Frustrating spins 1/2 and 5/2 on a triangle with a dangling site on each vertex

Sites 1, 2, 6 have spin s = 5/2; sites 3, 4, 5 have spin s = 1/2. H = Σ J Sᵢ·Sⱼ over 6 bonds:
J = 2 on 1–4, 2–5, 3–6
J = 1 on 1–2, 2–3
J = x on 1–3
As x rises from 0, bound the first point x* at which the ground state's total spin changes.

Bounds are rounded outwards (lower ones down, upper ones up), and the intercepts and slopes of the states' lines are rounded up.

Write H = A + xB. For x ≤ 0, Lieb–Mattis applies to the sublattices {1,3,5} and {2,4,6}, of spins 5/2 + 2×1/2 = 7/2 and 2×5/2 + 1/2 = 11/2, so S = 2. Let E be the lowest energy with S = 2, and F that of the other 9 sectors. Certified diagonalization (<0.1 s) gives, at x = 0:
S | multiplets | energy ≥ | slope ⟨B⟩ ≤
0 | 8 | −14.874 | 0.827
1 | 24 | −17.574 | 0.756
2 | 37 | −19.245 | 0.877
3 | 41 | −18.123 | 0.536
4 | 36 | −15.933 | 0.306
5 | 28 | −12.536 | 0.103
The 4 sectors left out have energy ≥ −7.802.

Split B into solvable pieces:
  S₁·S₃ ≥ −(1/2)×(5/2 + 1) = −1.75
So B ≥ −1.75. By Weyl, F ≥ −18.123 − 1.75x while E's state at x = 0 gives E ≤ −19.244 + 0.877x, so x* ≥ 1.121/2.627 ≥ 0.426.

E and F are concave, so they lie above their chords and below their states' lines ⟨A⟩ + x⟨B⟩. The spin holds while one of E's lines is under F's chords, and has changed once one of F's lines is under E's chords.
x = 2: E ≥ −19.391 with line −17.127 − 1.131x, and F ≥ −18.67 (S = 3) with line −16.544 − 1.062x.
  −19.244 + 0.877x minus F's chord is −1.121 at 0 and 1.18 at 2, so x* ≥ 2×1.121/2.301 ≥ 0.97.
x = 1: E ≥ −18.715 with line −18.686 − 0.028x, and F ≥ −17.962 (S = 3) with line −17.681 − 0.279x.
  [0, 1] is safe: at worst, where two of E's lines meet at 0.558/0.905, −18.703 < −18.024.
  [1, 2] is safe: at worst, where two of E's lines meet at 1.559/1.103, −18.725 < −18.255.

So S = 2 for every x up to 2, and x* is larger, if it exists. Classical spins start to cant near 0.833. Further diagonalization finds a ground state with S = 2 at x = 3, 5 and 10.